Bound states of a tree with one attractive vertex and three leads

The wires are AB, BD of length 1; BC, DE of length 2; EF of length 3. Half-infinite leads start at E and F (two of them). A continuous ψ has the energy ∫ψ′² + Σαψ(vertex)², with α = −1/2 at A; α = 0 at B, C and F; α = 1 at D; α = 2 at E. Count the levels λ = −κ² below the continuum, and bound them.

Bounds on λ and κ are rounded outwards (lower ones down, upper ones up), and for the supersolution κ coth κℓ is rounded down and κ/sinh κℓ up. Percentages and factors come from the printed bounds, and are rounded up.

For given vertex values, named after the vertices, the least energy is approached with ψ linear on the wires and nearly constant on the leads:

A²/2 + 5B²/2 + C²/2 + 5D²/2 + 17E²/6 + F²/3 − 2AB − BC − 2BD − DE − 2EF/3
= (1/2)(A − 2B)² + (1/2)(C − B)² + (1/3)(F − E)² + (5/2)(E − D/5)² + (12/5)(D − 5B/12)² − (5/12)B².

With one negative square, there is exactly one negative level.

Cutting every wire at its midpoint lowers all levels, and forcing ψ = 0 at a vertex's neighbours raises the lowest. Either way, each attractive vertex is left at the centre of a star, whose κ solves one equation.

vertex | cut star | pinned star
A | κ[tanh(κ/2)] = 1/2, κ ≤ 1.044 | unbound: Σ1/ℓ = 1 ≥ 1/2

So λ₁ ≥ −1.09. No pinned star binds, though the network does.

For given vertex values, the least energy plus κ²∫ψ² is a quadratic form. Its matrix Q has the diagonal α + κ×(leads) + Σκ coth κℓ and the off-diagonals −κ/sinh κℓ. At κ = 0.31, (κ coth κℓ, κ/sinh κℓ) is (1.031, 0.985) for ℓ = 1; (0.562, 0.470) for ℓ = 2; (0.424, 0.290) for ℓ = 3. Rounded down and applied to (52, 28, 24, 11, 2, 1), Q gives

A: 0.531×52 − 0.985×28 = 0.032
B: 2.624×28 − 0.985×(52 + 11) − 0.470×24 = 0.137
C: 0.562×24 − 0.470×28 = 0.328
D: 2.593×11 − 0.985×28 − 0.470×2 = 0.003
E: 3.296×2 − 0.470×11 − 0.290×1 = 1.132
F: 1.044×1 − 0.290×2 = 0.464

Such a positive vector with no negative row (a supersolution) makes Q positive semidefinite, so λ₁ ≥ −0.0961. In general Q has one negative pivot for each level below −κ². Take the pivots from A to F.

At κ = 0.299 they are 0.530, 0.785, 0.275, 0.077, 0.373, 0.787, and at 0.298 the negative one is E's −0.44, so −0.08941 ≤ λ₁ ≤ −0.08880.

Against that upper bound, κ² of the deepest cut star overstates the binding energy by at most a factor of 13, and the supersolution, with κ set just above the numerical ground state's, overstates it by at most 8.3%.

With R the inverse of the zero-energy form's matrix, changing one α by −1/Rᵥᵥ makes that form singular, and a level passes through zero.

vertex | α | Rᵥᵥ | the count becomes
A | −1/2 | −38/5 | 0 for α ≥ −7/19 ≈ −0.368
B | 0 | −12/5 | 0 for α ≥ 5/12 ≈ 0.417
C | 0 | −2/5 | 0 for α ≥ 5/2
D | 1 | 0 | 1 for every α
E | 2 | 2/5 | 2 for α < −1/2
F | 0 | 17/5 | 2 for α < −5/17 ≈ −0.294